A sum of squares for two coupled anharmonic coordinates

(a) A particle in two dimensions has H = −∇² + V with V = x⁴/2 + x²y²/2 + 2x² + y²/4 (ħ²/2m = 1). E₀ is its lowest energy. Enclose E₀ between a sum of squares and a Gaussian.
(b) As in (a), with V = 4x⁴ + x²y²/2 + 2x² + y²/4.
(c) As in (a), with V = 9x⁴ + x²y²/2 + 2x² + y²/4.

Bounds are rounded outwards (lower ones down, upper ones up). Gaps and percentages come from the rounded numbers as printed.

(a) For any real vector field W, H = ΣAᵢ†Aᵢ + U with Aᵢ = ∂ᵢ + Wᵢ and U = V + div W − |W|². So E₀ ≥ min U.

W = (x/2, y/2) has div W = 1 and |W|² = x²/4 + y²/4, so
  U = x⁴/2 + x²y²/2 + 7x²/4 + 1
and E₀ ≥ 1.

W = (3x/2, y/2) has div W = 2 and |W|² = 9x²/4 + y²/4, so
  U = x⁴/2 + x²y²/2 − x²/4 + 2
    = (1/2)(x² − 1/4)² + x²y²/2 + 63/32
and E₀ ≥ 63/32 > 1.968.

Upper bound. Let ψ² be Gaussian with variances (α, β) and mean 0, so that its kinetic energy is 1/(4α) + 1/(4β). Here ⟨V⟩ = 3α²/2 + αβ/2 + 2α + β/4. With α = 1/4 and β = 3/4, E₀ ≤ (1 + 1/3) + (3/32 + 3/32 + 1/2 + 3/16) = 53/24 < 2.209.

So 1.968 ≤ E₀ ≤ 2.209, a gap of 11% of the zero-point energy. Numerically (uncertified) E₀ ≈ 2.1885. On the same scale the lower bounds 1.000 and 1.968 miss it by 54% and 10%, and the upper by 0.94%.

(b) W = (x/2, y/2) has div W = 1 and |W|² = x²/4 + y²/4, so
  U = 4x⁴ + x²y²/2 + 7x²/4 + 1
and E₀ ≥ 1.

W = (2x, y/2) has div W = 5/2 and |W|² = 4x² + y²/4, so
  U = 4x⁴ + x²y²/2 − 2x² + 5/2
    = 4(x² − 1/4)² + x²y²/2 + 9/4
and E₀ ≥ 9/4 = 2.25.

Upper bound. Here ⟨V⟩ = 12α² + αβ/2 + 2α + β/4. With α = 1/5 and β = 4/5, E₀ ≤ (5/4 + 5/16) + (12/25 + 2/25 + 2/5 + 1/5) = 1089/400 < 2.723.

So 2.250 ≤ E₀ ≤ 2.723, a gap of 18% of the zero-point energy. Numerically (uncertified) E₀ ≈ 2.6969. On the same scale the lower bounds 1.000 and 2.250 miss it by 63% and 17%, and the upper by 0.97%.

(c) W = (x/2, y/2) has div W = 1 and |W|² = x²/4 + y²/4, so
  U = 9x⁴ + x²y²/2 + 7x²/4 + 1
    = 9(x² + 7/72)² + x²y²/2 + 527/576
and E₀ ≥ 527/576 > 0.91.

W = (5x/2, y/2) has div W = 3 and |W|² = 25x²/4 + y²/4, so
  U = 9x⁴ + x²y²/2 − 17x²/4 + 3
    = 9(x² − 17/72)² + x²y²/2 + 1439/576
and E₀ ≥ 1439/576 > 2.49.

Upper bound. Here ⟨V⟩ = 27α² + αβ/2 + 2α + β/4. With α = 1/6 and β = 1, E₀ ≤ (3/2 + 1/4) + (3/4 + 1/12 + 1/3 + 1/4) = 19/6 < 3.17.

So 2.49 ≤ E₀ ≤ 3.17, a gap of 22% of the zero-point energy. Numerically (uncertified) E₀ ≈ 3.112. On the same scale the lower bounds 0.91 and 2.49 miss it by 71% and 20%, and the upper by 1.9%.